The best order of 6 unequal ions on a ring

6 classical particles move on a circle of radius 1: 3 of kind A (charge q = 1), 1 of kind B (charge q = 2), 1 of kind C (charge q = 3) and 1 of kind D (charge q = 4). A pair at chord distance r adds qq′/r. Find the order in the ground state, and enclose its energy E₀.

Bounds, including the cost of other orders, are rounded outwards (lower ones down, upper ones up), and the closest rival's energy down and its slack up. Percentages come from the printed bounds.

Clusters first. Each pair is best off diametrically opposite, which gives AA 3 × 0.5, AB 3 × 1, AC 3 × 1.5, AD 3 × 2, BC 1 × 3, BD 1 × 4, CD 1 × 6. So E₀ ≥ 28. The sum of a triple's three such pair energies has the minimum (certified as below) AAA 1.732 (×1), AAB 2.859 (×3), AAC 3.954 (×3), AAD 5.032 (×3), ABC 6.228 (×3), ABD 7.859 (×3), ACD 10.611 (×3), BCD 14.893 (×1). Each pair lies in 4 triples, and dividing the total by 4 gives E₀ ≥ 31.56. The 15 clusters of 4, divided by 6, give 34.38. The 6 clusters of 5, divided by 4, give 36.80.

In a fixed cyclic order a pair's angle θ stays between 0 and 2π, and with r = 2 sin(θ/2) its energy has a second derivative of at least (1/8)qq′. Under shifts δ with Σqδ = 0, the pairs' Taylor terms ½ × (1/8)qq′(δ − δ′)² add up to (3/4)Σqδ², as Σq = 12. So trial angles with net torques G (per radian) bound their whole order by E ≥ E_trial − Σ (1/3)G²/q. Take ABACAD at 0, 51, 102, 162, 223, 292 degrees. For each later particle, a row gives the distance, the pair energy and the torque on that particle, each calculated from the angles.
A₁ | 0.861, 2.3228, 2.435 | 1.554, 0.6434, 0.26 | 1.975, 1.5187, 0.12 | 1.861, 0.5374, −0.106 | 1.118, 3.5766, −2.651
B₂ | 0.861, 2.3228, 2.435 | 1.648, 3.6402, 1.251 | 1.995, 1.0024, 0.035 | 1.723, 4.6424, −1.367
A₃ | 1, 3, 2.598 | 1.741, 0.5745, 0.163 | 1.992, 2.0076, −0.088
C₄ | 1.015, 2.9554, 2.509 | 1.813, 6.6203, 1.544
A₅ | 1.133, 3.531, 2.569
particle | G | slack
A₁ | −0.058 | 0.0011
B₂ | 0.081 | 0.0011
A₃ | 0.022 | 0.00016
C₄ | −0.084 | 0.00078
A₅ | 0.032 | 0.00034
D₆ | 0.007 | 4.1×10⁻⁶
The rows' pair energies sum to 8.5989 + 11.6078 + 5.5821 + 9.5757 + 3.531. The minimum for ABACAD is therefore in [38.8920, 38.8956].

trial for ABACAD | lower | upper | gap/E₀
equal spacing | 37.5 | 39.3 | 4.6%
equilibrium rounded to 5° | 38.69 | 38.93 | 0.62%
equilibrium rounded to 1° | 38.8920 | 38.8956 | 0.0093%
equilibrium rounded to 0.1° | 38.895043 | 38.895118 | 0.00019%
Measured from the final upper bound, the cluster bounds leave 28%, 19%, 12% and 5.4%.

The closest rival, AACBAD, taken at 0, 40, 100, 173, 225, 293, has the torques −0.011, 0.105, −0.085, 0.004, 0.004, −0.017, so it can't go below its energy less its slack, 38.9155 − 0.0046 = 38.9109. Certifying all 10 orders (up to rotation and reflection) at their equilibria, in interval arithmetic, took under 0.01 s.
rank | order | spacings, each to the nearest degree | E, at least
1 | ABACAD | 51, 51, 60, 61, 69, 68 | 38.895104
2 | AACBAD | 40, 59, 73, 52, 68, 67 | 38.9150
3 | AABCAD | 40, 50, 73, 61, 69, 67 | 38.9351
4 | AACABD | 40, 59, 60, 52, 82, 67 | 38.9359
5 | AABDAC | 39, 50, 82, 69, 61, 59 | 38.9630
6 | AAACBD | 39, 39, 59, 74, 83, 67 | 39.006
7 | AABACD | 40, 50, 51, 60, 94, 67 | 39.022
8 | AABADC | 39, 49, 51, 68, 93, 59 | 39.029
9 | AAABCD | 39, 38, 50, 73, 94, 67 | 39.085
10 | AAABDC | 38, 38, 50, 82, 93, 59 | 39.113
The first equilibrium's energy is at most 38.895105. So 38.895104 ≤ E₀ ≤ 38.895105, and the ground state is ABACAD. Any inequivalent order costs at least 0.019 more, about 0.049% of E₀.